Ising model on the square lattice, with J₁, J₂, J₃, J₄, J₅ and h

The infinite square lattice consists of the integer points (x, y), with metric R² = x² + y². Each site has a spin σ = ±1, and H = Σ J σᵢσⱼ − Σ h σᵢ, counting each pair once, with couplings labelled by symmetry class.

class | R² | example | pairs per site
1 | 1 | (0,0) to (1,0) | 2
2 | 2 | (0,0) to (1,1) | 2
3 | 4 | (0,0) to (2,0) | 2
4 | 5 | (0,0) to (2,1) | 4
5 | 8 | (0,0) to (2,2) | 2

Bound the ground-state energy per site, E₀, for (J₁, J₂, J₃, J₄, J₅, h) = (5, 2, 2, −1, 1, 21), (10, 2, 1, 3, 1, 49), (4, 1, 1, 1, −1, 30), (5, −2, −1, −1, 1, 12) and (−6, 2, 3, 3, −1, 15).

With spatial averages M = ⟨σ⟩ and C = ⟨σᵢσⱼ⟩, the energy per site is E = 2J₁C₁ + 2J₂C₂ + 2J₃C₃ + 4J₄C₄ + 2J₅C₅ − hM. An inequality that holds in every state of a small cluster can be averaged over all the cluster's symmetry images. That makes it a linear constraint on these moments in any configuration, periodic or not. Below, a, b, c, … are the values on a cluster's sites, in order, and brackets give the classes of their pairs. Each step adds a constraint that the last optimum violates, and minimizes E again. The steps were picked from a wider search, with the final certificate known.

For (5, 2, 2, −1, 1, 21), E = −21M + 10C₁ + 4C₂ + 4C₃ − 4C₄ + 2C₅. Term by term, E ≥ −45 at the moments (M, C₁, C₂, C₃, C₄, C₅) = (1, −1, −1, −1, 1, −1).
On the pair a (0,0), b (1,0) [in class 1], L₁ = ⟨(1−a)(1−b)⟩ = 1 − 2M + C₁ ≥ 0. It was −2 at the last optimum; now linear programming gives E ≥ −25 at (1, 1, −1, −1, 1, −1).
On (0,0), (2,2) [in class 5], L₂ = ⟨(1−a)(1−b)⟩ = 1 − 2M + C₅ ≥ 0. It was −2; now E ≥ −24 at (0, −1, −1, −1, 1, −1).
On the square a (0,0), b (2,0), c (0,2), d (2,2) [ab, ac, bd, cd in class 3; ad, bc in 5], ⟨(a+b+c+d−1)²⟩ = 5 − 8M + 8C₃ + 4C₅ ≥ 1, as the sum is odd, so L₃ = 1 − 2M + 2C₃ + C₅ ≥ 0. It was −2; now E ≥ −20 at (0, −1, −1, −1, 1, 1).
On a (−1,−1), b (0,0), c (1,0), d (0,1) [bc, bd in 1; ab, cd in 2; ac, ad in 4], ⟨(b+c+d−a−1)²⟩ = 5 − 4M + 4C₁ − 4C₄ ≥ 1, so L₄ = 1 − M + C₁ − C₄ ≥ 0. It was −1; now E ≥ −17 at (1, 1, −1, 0, 1, 1).
On (0,0), (1,1) [in class 2], L₅ = ⟨(1−a)(1−b)⟩ = 1 − 2M + C₂ ≥ 0. It was −2; now E ≥ −16 at (0, −1, −1, −1, 0, 1).
On the centred square a (0,−1), b (−1,0), c (0,0), d (1,0), e (0,1) [ac, bc, cd, ce in 1; ab, ad, be, de in 2; ae, bd in 3], ⟨(a+b+c+d+e−2)²⟩ = 9 − 20M + 8C₁ + 8C₂ + 4C₃ ≥ 1, so L₆ = 2 − 5M + 2C₁ + 2C₂ + C₃ ≥ 0. It was −3; now E ≥ −12 at (0, −1, 0, 0, 0, −1).
On a (0,0), b (2,0), c (0,1), d (2,1), e (0,2), f (2,2), add these lines, whose means follow the arrows:
  −(c + d) − 2(a + b + e + f) → −10M
  ac + bd + ce + df → 4C₁
  ab + ae + bf + ef − cd → 3C₃
  af + be → 2C₅
Over 2⁶ states the least sum is −5, so L₇ = 5 − 10M + 4C₁ + 3C₃ + 2C₅ ≥ 0. It was −1; now E ≥ −23/2 at (1/2, 0, 1/4, 0, 1/2, 0).
The certificate is E + 23/2 = (3/4)L₂ + (1/4)L₃ + 4L₄ + 2L₆ + (1/2)L₇, in which no term is negative. From above, a search of periodic cells suggests σ = −1 only where 2x − y ≡ 0, 3 mod 8 (8-site cell). Per cell 8 of 16, 6 of 16, 8 of 16, 8 of 32 and 8 of 16 pairs are antiparallel, which matches the optimum, so E₀ = −23/2.
Relative to the ordering energy (a uniformly random configuration’s energy minus this one’s), 23/2, the gap went 291%, 117%, 109%, 74%, 48%, 39%, 4.3%, 0, and dropping one constraint reopens it to 5.6% (L₂), 4.3% (L₃), 33% (L₄), 39% (L₆) or 4.3% (L₇). For general couplings the multipliers are 2h − 6J₁ − 4J₂ − 4J₄ − 8J₅ on L₁, (J₂ + 4J₅ + h − 4J₁ − 4J₃ − 4J₄)/4 on L₂, (4J₃ + 3h − 12J₁ − 5J₂ − 12J₄ − 12J₅)/4 on L₃, −4J₄ on L₄, J₂ on L₆ and (4J₁ + J₂ + 4J₄ + 4J₅ − h)/2 on L₇. Varying h alone, the proof holds for 21 ≤ h ≤ 22.

For (10, 2, 1, 3, 1, 49), E = −49M + 20C₁ + 4C₂ + 2C₃ + 12C₄ + 2C₅. With L₁ to L₇, E ≥ −36 at (2/3, 1/3, 1/3, 0, −1, 1/3).
On (0,0), (2,1) [in class 4], L₈ = ⟨(1−a)(1−b)⟩ = 1 − 2M + C₄ ≥ 0. It was −4/3; now E ≥ −34 at (0, −1, −1/2, 1, −1, −1).
On a (0,0), b (1,0), c (0,1), d (2,2) [ab, ac in 1; bc in 2; bd, cd in 4; ad in 5], ⟨(a+b+c+d−1)²⟩ = 5 − 8M + 4C₁ + 2C₂ + 4C₄ + 2C₅ ≥ 1, so L₉ = 2 − 4M + 2C₁ + C₂ + 2C₄ + C₅ ≥ 0. It was −7/2; now E ≥ −28 at (0, −1, 1, −1, −1, 1).
On a (−1,0), b (0,0), c (1,0), d (0,2) [ab, bc in 1; ac, bd in 3; ad, cd in 4], ⟨(a+b+c+d−1)²⟩ = 5 − 8M + 4C₁ + 4C₃ + 4C₄ ≥ 1, so L₁₀ = 1 − 2M + C₁ + C₃ + C₄ ≥ 0. It was −2; now E ≥ −279/11 at (3/11, −5/11, −1/11, 5/11, −5/11, 1).
On the sites of L₄, ⟨(a+b+c+d−1)²⟩ = 5 − 8M + 4C₁ + 4C₂ + 4C₄ ≥ 1, so L₁₁ = 1 − 2M + C₁ + C₂ + C₄ ≥ 0. It was −6/11; now E ≥ −171/7 at (3/7, −1/7, 1/7, 1/7, −1/7, 1/7).
On a (0,0), b (1,0), c (2,0), d (0,1), e (1,1), f (2,1), g (0,2), k (1,2), l (2,2) [ab, ad, bc, be, cf, de, dg, ef, ek, fl, gk, kl in 1; ae, bd, bf, ce, dk, eg, el, fk in 2; ac, ag, bk, cl, df, gl in 3; af, ak, bg, bl, cd, ck, dl, fg in 4; al, cg in 5], ⟨(a+b+c+d+e+f+g+k+l−2)²⟩ = 13 − 36M + 24C₁ + 16C₂ + 12C₃ + 16C₄ + 4C₅ ≥ 1, so L₁₂ = 3 − 9M + 6C₁ + 4C₂ + 3C₃ + 4C₄ + C₅ ≥ 0. It was −8/7; now E ≥ −121/5 at (1/5, −3/5, 3/5, 3/5, −3/5, 3/5).
The certificate is E + 121/5 = (62/5)L₁ + (24/5)L₈ + (9/5)L₉ + (7/5)L₁₀ + (7/5)L₁₁ + (1/5)L₁₂. Take σ = −1 only where 3x − y ≡ 0, 2, 4, 6 mod 10 (10-site √10×√10 cell). Per cell 16 of 20, 4 of 20, 4 of 20, 32 of 40 and 4 of 20 pairs are antiparallel, which matches the optimum, so E₀ = −121/5.
Relative to the ordering energy, 121/5, the gap went 49%, 40%, 16%, 4.8%, 0.94%, 0, and dropping one constraint reopens it to 34% (L₁), 36% (L₈), 9.7% (L₉), 1.9% (L₁₀), 1.1% (L₁₁) or 0.94% (L₁₂). The simpler choice of σ = −1 only where x + y ≡ 0 mod 2 (2-site √2×√2 cell) has moments (0, −1, 1, 1, −1, 1), so the certificate's nonzero term is L₁₂ = 1, and it lies (1/5)·1 = 1/5 above the lower bound.

For (4, 1, 1, 1, −1, 30), E = −30M + 8C₁ + 2C₂ + 2C₃ + 4C₄ − 2C₅. With L₁ to L₁₂, E ≥ −18 at (1, 1, 1, 0, 1, 1).
On (0,0), (2,0) [in class 3], L₁₃ = ⟨(1−a)(1−b)⟩ = 1 − 2M + C₃ ≥ 0. It was −1; now E ≥ −84/5 at (3/5, 1/5, 1/5, 1/5, 1/5, 1).
On a (0,0), b (1,0), c (2,0), d (0,1), e (1,1), f (2,1) [ab, ad, bc, be, cf, de, ef in 1; ae, bd, bf, ce in 2; ac, df in 3; af, cd in 4], ⟨(a+b+c+d+e+f−3)²⟩ = 15 − 36M + 14C₁ + 8C₂ + 4C₃ + 4C₄ ≥ 1, so L₁₄ = 7 − 18M + 7C₁ + 4C₂ + 2C₃ + 2C₄ ≥ 0. It was −4/5; now E ≥ −50/3 at (2/3, 1/3, 1/3, 1/3, 1/3, 1).
On a (−1,0), b (0,0), c (1,0), d (2,0), e (−1,1), f (0,1), g (1,1), k (2,1), l (0,2) [ab, ae, bc, bf, cd, cg, dk, ef, fg, fl, gk in 1; af, be, bg, cf, ck, dg, el, gl in 2; ac, bd, bl, eg, fk in 3; ag, al, bk, ce, cl, df, kl in 4; dl in 5; ad, ek in a further class 6, with R² = 9; ak, de in a further class 7, with R² = 10], ⟨(a+b+c−d+e+f+g+k+2l−5)²⟩ = 37 − 80M + 16C₁ + 16C₂ + 8C₃ + 16C₄ − 4C₅ ≥ 1, so L₁₅ = 9 − 20M + 4C₁ + 4C₂ + 2C₃ + 4C₄ − C₅ ≥ 0. It was −2/3; now E ≥ −33/2 at (3/4, 1/2, 1/2, 1/2, 1/2, 1).
The certificate is E + 33/2 = 7L₁ + L₅ + 3L₈ + (3/2)L₁₃ + (1/4)L₁₅ + (7/4)(1 − C₅). Take σ = −1 only at (0,0), with periods (2,2), (2,−2) (8-site 2√2×2√2 cell). Per cell 4 of 16, 4 of 16, 4 of 16, 8 of 32 and 0 of 16 pairs are antiparallel, which matches the optimum, so E₀ = −33/2.
Relative to the ordering energy, 33/2, the gap went 9.1%, 1.8%, 1.0%, 0, and dropping one constraint reopens it to 10% (L₁), 3.0% (L₅), 9.1% (L₈), 9.1% (L₁₃) or 1.0% (L₁₅). For general couplings the multipliers are (h − 4J₂ − 4J₃ − 8J₄)/2 on L₁, (h − 4J₁ − 4J₃ − 8J₄)/2 on L₅, (h − 4J₁ − 4J₂ − 4J₃)/2 on L₈, (4J₃ + h − 4J₁ − 4J₂ − 8J₄)/4 on L₁₃, (4J₁ + 4J₂ + 4J₃ + 8J₄ − h)/8 on L₁₅ and (h − 4J₁ − 4J₂ − 4J₃ − 8J₄ − 16J₅)/8 on (1 − C₅). Varying h alone, the proof holds for 28 ≤ h ≤ 32. Below 28 the structure is beaten by σ = −1 only where x − y ≡ 0 mod 4 (4-site cell), with moments (1/2, 0, 1/2, 0, 0, 1). Above 32 it is beaten by σ = +1 everywhere, with moments (1, 1, 1, 1, 1, 1).

For (5, −2, −1, −1, 1, 12), E = −12M + 10C₁ − 4C₂ − 2C₃ − 4C₄ + 2C₅. With L₁ to L₁₅, E ≥ −18 at (0, −1, 1, 1, 0, −1).
On (0,0), (1,0), (2,1) [ab in 1; bc in 2; ac in 4], (a+b−c)² ≥ 1 gives L₁₆ = 1 + C₁ − C₂ − C₄ ≥ 0. It was −1; now E ≥ −66/5 at (1/5, −3/5, 1/5, 1, 1/5, −3/5).
On (0,0), (2,0), (0,2) [ab, ac in 3; bc in 5], (b+c−a)² ≥ 1 gives L₁₇ = 1 − 2C₃ + C₅ ≥ 0. It was −8/5; now E ≥ −23/2 at (1/4, −1/2, 1/2, 1/4, 0, −1/2).
On (0,0), (1,1), (2,2) [ab, bc in 2; ac in 5], (a−b+c)² ≥ 1 gives L₁₈ = 1 − 2C₂ + C₅ ≥ 0. It was −1/2, but (1/4, −1/2, 1/4, 1/4, 1/4, −1/2) still reaches −23/2.
On the square a (0,0), b (1,0), c (0,1), d (1,1) [ab, ac, bd, cd in 1; ad, bc in 2], ⟨(a+b+c+d−1)²⟩ = 5 − 8M + 8C₁ + 4C₂ ≥ 1, so L₁₉ = 1 − 2M + 2C₁ + C₂ ≥ 0. It was −1/4; now E ≥ −34/3 at (1/3, −1/3, 1/3, 1/3, 1/3, −1/3).
On a (0,−1), b (0,0), c (1,0), d (2,0), e (1,1), f (2,1), add:
  −(c + d + e + f) → −4M
  ab + cd + ce + df + ef → 5C₁
  de − (ac + be) → −C₂
  −bd → −C₃
  −(ad + ae + bf) → −3C₄
Over 2⁶ states the least sum is −4, so L₂₀ = 4 − 4M + 5C₁ − C₂ − C₃ − 3C₄ ≥ 0. It was −2/3; now E ≥ −94/9 at (1/3, −1/3, 1/3, 1/3, 1/9, −1/3).
On a (0,0), b (1,0), c (2,0), d (0,1), e (1,1), f (0,2), add:
  −(a + b + d + e) → −4M
  ab + ad + be + de → 4C₁
  ae − (ce + ef) → −C₂
  −(ac + af) → −2C₃
  −(bf + cd) → −2C₄
  cf → C₅
Over 2⁶ states the least sum is −4, so L₂₁ = 4 − 4M + 4C₁ − C₂ − 2C₃ − 2C₄ + C₅ ≥ 0. It was −2/9; now E ≥ −31/3 at (1/3, −1/3, 1/3, 1/6, 1/6, −1/3).
The certificate is E + 31/3 = (8/3)L₁ + (1/6)L₂ + (4/3)L₁₈ + (1/6)L₁₉ + L₂₀ + (1/2)L₂₁. Take σ = −1 only where 3x + 2y ≡ 0, 1, 5, 6 mod 12 (12-site cell). Per cell 16 of 24, 8 of 24, 10 of 24, 20 of 48 and 16 of 24 pairs are antiparallel, which matches the optimum, so E₀ = −31/3.
Relative to the ordering energy, 31/3, the gap went 74%, 28%, 11%, 11%, 9.7%, 1.1%, 0, and dropping one constraint reopens it to 4.1% (L₁), 0.092% (L₂), 9.7% (L₁₈), 0.045% (L₁₉), 2.9% (L₂₀) or 1.1% (L₂₁). As C₃ = 1/6 − (1/3)L₁ + (5/12)L₂ + (1/3)L₁₈ + (5/12)L₁₉ + (1/2)L₂₀ − (3/4)L₂₁, any configuration within ε of E₀ has 1/6 − (3/2)ε ≤ C₃ ≤ 1/6 + (5/2)ε.

For (−6, 2, 3, 3, −1, 15), E = −15M − 12C₁ + 4C₂ + 6C₃ + 12C₄ − 2C₅. With L₁ to L₂₁, E ≥ −35 at (0, 1, −3/4, −1, −1, 1).
On the square a (0,−1), b (−1,0), c (1,0), d (0,1) [ab, ac, bd, cd in 2; ad, bc in 3], ⟨(a+b+c+d−1)²⟩ = 5 − 8M + 8C₂ + 4C₃ ≥ 1, so L₂₂ = 1 − 2M + 2C₂ + C₃ ≥ 0. It was −3/2; now E ≥ −32 at (0, 1, 0, −1, −1, 1).
On a (0,0), b (1,0), c (0,1), d (1,1), e (2,2) [ab, ac, bd, cd in 1; ad, bc, de in 2; be, ce in 4; ae in 5], ⟨(b+c+e−a−d)²⟩ = 5 − 8C₁ + 2C₂ + 4C₄ − 2C₅ ≥ 1, so L₂₃ = 2 − 4C₁ + C₂ + 2C₄ − C₅ ≥ 0. It was −5; now E ≥ −941/65 at (23/65, 19/65, 3/65, −19/65, −19/65, 19/65).
On a (1,−1), b (0,0), c (1,0), d (2,0), e (0,1), f (2,1) [ac, bc, be, cd, df in 1; ab, ad, ce, cf in 2; bd, ef in 3; ae, af, bf, de in 4], ⟨(a+b−c+d+e+f−1)²⟩ = 7 − 8M − 2C₁ + 4C₃ + 8C₄ ≥ 1, so L₂₄ = 3 − 4M − C₁ + 2C₃ + 4C₄ ≥ 0. It was −6/13; now E ≥ −365/26 at (11/26, 5/13, 0, −2/13, −2/13, 2/13).
On a (0,−1), b (−1,0), c (0,0), d (1,0), e (−1,1), f (1,1), g (2,1), k (0,2), add:
  −(a + f + g) − 2(b + d + k) − 3e → −12M
  be − (ac + bc + fg) → −2C₁
  ab + dg + ek − cf → 2C₂
  bd + ef → 2C₃
  ae + af + bf + bk + cg + de + dk + gk → 8C₄
  −ag → −C₅
Over 2⁸ states the least sum is −7, so L₂₅ = 7 − 12M − 2C₁ + 2C₂ + 2C₃ + 8C₄ − C₅ ≥ 0. It was −7/13; now E ≥ −41/3 at (1/3, 1/3, 0, −1/3, −1/6, 1/3).
The certificate is E + 41/3 = (53/42)L₃ + (59/42)L₁₃ + (1/42)L₂₂ + (18/7)L₂₃ + (1/3)L₂₄ + (29/42)L₂₅. Take σ = −1 only where 3x + 2y ≡ 0, 1, 3, 10 mod 12 (12-site cell). Per cell 8 of 24, 12 of 24, 16 of 24, 28 of 48 and 8 of 24 pairs are antiparallel, which matches the optimum, so E₀ = −41/3.
Relative to the ordering energy, 41/3, the gap went 156%, 134%, 5.9%, 2.7%, 0, and dropping one constraint reopens it to 3.7% (L₃), 5.9% (L₁₃), 0.041% (L₂₂), 65% (L₂₃), 1.9% (L₂₄) or 2.7% (L₂₅). As C₄ = −1/6 − (2/21)L₃ − (41/84)L₁₃ + (5/84)L₂₂ − (1/14)L₂₃ + (1/3)L₂₄ − (1/42)L₂₅, any configuration within ε of E₀ has −1/6 − (41/118)ε ≤ C₄ ≤ −1/6 + (5/2)ε.

The searches whose results were kept took 1 s.